Free energy of a mixed-spin Heisenberg cluster of five sites

Quantum spins a, b, c of size 3/2 and d, e of size 1/2 have H = ΣJ S·S′ = −(a·b + d·e) + a·d + a·e + b·d + b·e + c·d + c·e. With ħ and Boltzmann's constant 1, bound F = −T ln Z at T = 2.

Bounds are rounded outwards (lower ones down, upper ones up), and the gaps between them come from the printed numbers.

There are 4³ × 2² = 256 states. With X = S(S + 1) = 15/4 and 3/4, the means mₙ of Hⁿ over them are m₁ = 0, m₂ = ΣJ²XX′/3 = ((15/4)² + 6×(3/4)×(15/4) + (3/4)²)/3 = 21/2 and, with five triangles, abd, abe, ade, bde and cde, m₃ = (2/3)ΣΠ(JX) − ΣJ³XX′/6 = (2/3)(−2×675/64 − 3×135/64) − (9/4)/6 = −597/32. Exact integer traces give the next ones as 9717/32, −172245/128, 1725579/128, −43336587/512.

Adding angular momenta, −a·b ≥ −9/4, d·(a + b + c) ≥ −11/4, e·(a + b + c) ≥ −11/4 and −d·e ≥ −1/4, so H ≥ −8. Likewise −a·b ≤ 15/4, d·(a + b + c) ≤ 9/4, e·(a + b + c) ≤ 9/4 and −d·e ≤ 3/4, so H ≤ 9.

Z/256 is the mean over the spectrum of φ(x) = exp(−(1/2)x), whose derivatives alternate in sign. A Gauss, Radau or Lobatto rule replaces the spectrum by a few weighted nodes with the same first K moments. It fixes none, one or both of those two ends as nodes, and the others are the roots of an orthogonal polynomial. By Hermite's remainder it overestimates Z if it has a node at −8, and otherwise underestimates it.
K = 2: Radau gives (21/149) φ(−8) + (128/149) φ(21/16) ≈ 7.695 + 0.446, so F ≥ −15.285.
   Radau gives (54/61) φ(−7/6) + (7/61) φ(9) ≈ 1.586 + 0.001, so F ≤ −12.014.
K = 3: Lobatto gives 0.102505 φ(−8) + 0.8512 φ(311/656) + 0.04628 φ(9) ≈ 5.597 + 0.672 + 0.001, so F ≥ −14.762.
   Gauss, from the roots of 112x² + 199x − 1176, gives 0.36780 φ(−4.2483) + 0.6322 φ(2.472) ≈ 3.077 + 0.184, so F ≤ −13.454.
K = 4: Radau, from the roots of 2560x² − 3408x − 16437, gives 0.059788 φ(−8) + 0.49826 φ(−1.9543) + 0.4420 φ(3.286) ≈ 3.2643 + 1.3238 + 0.0855, so F ≥ −14.175.
   Radau, from the roots of 103328x² + 347696x − 893489, gives 0.27113 φ(−5.0704) + 0.7108 φ(1.705) + 0.01805 φ(9) ≈ 3.421 + 0.303 + 0.0002, so F ≤ −13.720.
K = 5: Lobatto, from the roots of 2350348x² − 562392x − 16307631, gives 0.053086 φ(−8) + 0.4215 φ(−2.517) + 0.5194 φ(2.756) + 0.005991 φ(9) ≈ 2.898 + 1.484 + 0.131 + 7×10⁻⁵, so F ≥ −14.105.
   Gauss, from the roots of x³ + 3.8079x² − 22.154x − 21.326, gives 0.12152 φ(−6.6552) + 0.5359 φ(−0.8635) + 0.3426 φ(3.711) ≈ 3.387 + 0.825 + 0.054, so F ≤ −13.991.
K = 6: Radau, from the roots of x³ − 0.61476x² − 16.266x + 7.0700, gives 0.0435626 φ(−8) + 0.22079 φ(−3.9528) + 0.49176 φ(0.43255) + 0.2439 φ(4.135) ≈ 2.3784 + 1.5934 + 0.3961 + 0.0309, so F ≥ −14.054.
   Radau, from the roots of x³ + 5.1478x² − 17.645x − 32.913, gives 0.09862 φ(−6.997) + 0.4843 φ(−1.433) + 0.4145 φ(3.282) + 0.002602 φ(9) ≈ 3.261 + 0.991 + 0.080 + 3×10⁻⁵, so F ≤ −14.022.

Twenty traces took 0.02 s. Gaps are relative to −T ln 256 − F, which is 2.95 at the last row's midpoint, and K = 11 is skipped.
K | F ≥ | F ≤ | gap
6 | −14.054 | −14.022 | 1.1%
7 | −14.0483 | −14.0428 | 0.19%
8 | −14.0453 | −14.0441 | 0.041%
9 | −14.04503 | −14.04485 | 0.0061%
10 | −14.044927 | −14.044899 | 0.00095%
12 | −14.04492034 | −14.04491987 | 1.6×10⁻⁵%
For the lower bound at K = 6, the bond-by-bond floor −10 gives −14.081.

The susceptibility has χT = tr M²e^(−H/T)/Z, with M = ΣSᶻ. The same rules bound that trace, on the spectrum weighted by M², and it is divided by the opposite bound on Z. The mean of M² over all states is ΣX/3 = 17/4, that of M²H is (2/9)ΣJXX′ = 1/2, and higher powers of H give 693/16, −9221/128, 161979/128, −2961749/512. With K = 12:
T | F ≥ | F ≤ | χT ≥ | χT ≤
8 | −45.063 | −45.062 | 4.180 | 4.181
4 | −23.648 | −23.647 | 4.120 | 4.121
2 | −14.045 | −14.044 | 4.138 | 4.139
1 | −10.432 | −10.431 | 4.523 | 4.525
1/2 | −9.094 | −9.086 | 4.94 | 5.07